The mixture A₁₀B in a two-dimensional trap, with Gaussian forces

Ten bosons A of mass 3 and one particle B of mass 1 move in ℝ², each with p²/2m + ½mx² (ħ = ω = 1). A pair at distance r has V = exp(−r²/2.25) for AA and V = 2 exp(−r²/2.25) for AB. E is the ground-state energy.

Bounds, including those on the pairs' levels, are rounded outwards (lower ones down, upper ones up). The gap and its percentage come from the printed numbers.

The total mass is 30 + 1 = 31. Post's identity makes H − 1 a sum of pair terms ½wp² + ½kr² + V, with k = mm′/31 and w = (m + m′)²/(31mm′). Bazley's projection certifies their levels.
pair | number | k | w | √(wk) | first order | level ≥
AA | 45 | 9/31 | 4/31 | 0.1935 | 0.1935 + 0.7714 | 0.8150
AB | 10 | 3/31 | 16/93 | 0.1290 | 0.1290 + 1.2558 | 0.5723
So E ≥ 1 + 45 × 0.8150 + 10 × 0.5723 = 43.3980.

The internal kinetic energy of A₁₀ can be reshared, since any normalized mix of pᵢ − P/N, pⱼ − P′/N′ and two species' relative momentum is conjugate to r, with P and P′ their total momenta. A share s from N bosons of total mass M gives like pairs w = 4s/M, and n unlike pairs √w = Σ√(s(N − 1)²/Mn) + √((M + M′)²/31MM′n). A gives 0.89 (was 30/31) to AA and 0.11 (was 1/31) to AB (0.32 s to optimize).
pair | w, rounded down | √(wk) | first order | level ≥
AA | 0.89 × 2/15 ≥ 0.11866 | 0.1856 | 0.1856 + 0.7787 | 0.8108
AB | [√(0.11 × 27/100) + √(31/300)]² ≥ 0.24383 | 0.1536 | 0.1536 + 1.1727 | 0.5982
Now E ≥ 1 + 45 × 0.8108 + 10 × 0.5982 = 43.4680.

From above take exp(−½Σar²), with a = 0.1 for AA and 0.015 for AB. A pair has ⟨r²⟩ = R and ⟨exp(−r²/2.25)⟩ = (1 + R/2.25)^(−1), where R is its resistance in a network of conductances a. Modes within A have stiffness 10 × 0.1 + 1 × 0.015 = 1.015. Energies are rounded up.
pair | R | (1/2)a(1/m + 1/m′) | (1/2)kR | ⟨V⟩ | all such pairs
AA | 2/1.015 ≈ 1.9704 | 0.0334 | 0.2861 | 0.5332 | 38.3715
AB | (9/10)/1.015 + 1/0.1500 ≈ 7.553 | 0.0100 | 0.3655 | 0.4591 | 8.3460
With the centre of mass, E ≤ 47.7175.

So 43.4680 ≤ E ≤ 47.7175. The gap 4.2495 is 15% of the trial state's Σ|⟨V⟩| = 28.6, and resharing gained little. Gaussians of the unrounded widths overshoot the reshared levels by totals of 1.7375 for AA and 2.4254 for AB, leaving 0.0866 for the trial state's extra kinetic energy and rounding.

Changing only AB gives:
V for AB | A's share to AB | Post | reshared | upper
−2 exp(−r²/2.25) | 0.54 | 22.988 | 24.766 | 28.024
exp(−r²/2.25) | 0.075 | 42.415 | 42.439 | 45.030
4 exp(−r²/2.25) | 0.14 | 44.337 | 44.451 | 51.544